The size of the ground state of a Cornell potential with a Gaussian contact term for charmonium, from energies alone

In the continuum in three dimensions, H = −0.625∇² + V(r), in GeV and GeV⁻¹, for two quarks of mass 1.6, with V(r) = −0.5/r + 0.18r − 0.6e^(−r²). Without its wavefunction, bound the ground state's kinetic energy ⟨T⟩, ⟨r²⟩, ⟨1/r⟩, the density at the origin, and the polarizability α, defined by the second-order shift −½αF² under a potential Fz. Each gap is relative to the middle of its interval.

Bounds are rounded outwards (lower ones down, upper ones up), and the least transition energy Δ is rounded down. Gaps and other percentages come from the printed numbers.

Validated node counts give 0.2029159 < E < 0.202916 for the ground state, and put the lowest p level above 0.7235532. So every dipole transition costs at least Δ = 0.520637. The Thomas–Reiche–Kuhn sum Σ(Eₙ − E)|⟨n|z|0⟩|² = 0.625 then gives ⟨r²⟩ ≤ 1.875/Δ ≤ 3.6014 and ⟨T⟩ ≥ 3Δ/4 ≥ 0.39047 (Bertlmann–Martin).

For any f, the ground-state energy E(δ) of H + δf is concave in δ, with slope ⟨f⟩ at 0. So ⟨f⟩ lies between (E(δ) − E)/δ and (E − E(−δ))/δ, which need only lower bounds on E(±δ) and the upper bound on E. A numerical wavefunction was used to choose the size of δ, but any δ gives valid bounds.

For f = T, which changes the mass:
δ | E(δ) above | lower | E(−δ) above | upper | gap
0.1 | 0.24761 | 0.446 | 0.15222 | 0.507 | 13%
0.02 | 0.212289 | 0.468 | 0.193303 | 0.481 | 2.7%
0.004 | 0.2048094 | 0.4733 | 0.2010129 | 0.4758 | 0.53%

For f = r², H − δf is unbounded below, which gives no upper bound:
δ | E(δ) above | lower
0.02 | 0.26391 | 3.04
0.004 | 0.2159738 | 3.264
0.0008 | 0.2055706 | 3.318

For f = 1/r:
δ | E(δ) above | lower | E(−δ) above | upper | gap
0.05 | 0.245390 | 0.849 | 0.159159 | 0.876 | 3.1%
0.01 | 0.2115126 | 0.8596 | 0.1942680 | 0.8648 | 0.60%
0.002 | 0.2046393 | 0.8616 | 0.2011904 | 0.8628 | 0.14%

For f = V′ = 0.5/r² + 0.18 + 1.2r e^(−r²):
δ | E(δ) above | lower | E(−δ) above | upper | gap
0.02 | 0.223891 | 1.048 | 0.180984 | 1.097 | 4.6%
0.004 | 0.2071845 | 1.0671 | 0.1986091 | 1.0768 | 0.90%
0.0008 | 0.2037727 | 1.0708 | 0.2020576 | 1.0730 | 0.21%

From ⟨T⟩ ≤ 0.4758, Heisenberg's inequality gives ⟨r²⟩ ≥ 1.40625/⟨T⟩ ≥ 2.9555, and its Coulomb version gives ⟨1/r⟩ ≤ √(⟨T⟩/0.625) ≤ 0.87252. The first is exact for a Gaussian and the second for an exponential. At the uncertified true values, ⟨T⟩ ≈ 0.47456, ⟨r²⟩ ≈ 3.3327 and ⟨1/r⟩ ≈ 0.86223, these two inequalities miss by 11% and 1.1%, while the sum rule misses ⟨r²⟩ by 8.1% and ⟨T⟩ by 18%.

Altogether 3.318 ≤ ⟨r²⟩ ≤ 3.6014. Since α = 2Σ|⟨n|z|0⟩|²/(Eₙ − E), Cauchy–Schwarz with the sum rule gives α ≥ ⟨r²⟩²/2.8125 ≥ 3.91 (Kirkwood), and replacing each denominator by Δ gives α ≤ 2⟨r²⟩/(3Δ) ≤ 4.62. By Schwinger's identity, |ψ(0)|² = ⟨V′⟩/(2.5π) is between 0.13633 and 0.13662.

The same steps for other parameters, each with its own small δ:
- V = −0.5/r + 0.18r + 0.2e^(−r²) has Δ = 0.39195 and 0.2939 ≤ ⟨T⟩ ≤ 0.3208, so 4.383 ≤ ⟨r²⟩ ≤ 4.784, which miss the uncertified 4.6476 by 5.7% and 2.9%. Concavity gives ⟨r²⟩ ≥ 4.633, so 7.63 ≤ α ≤ 8.14.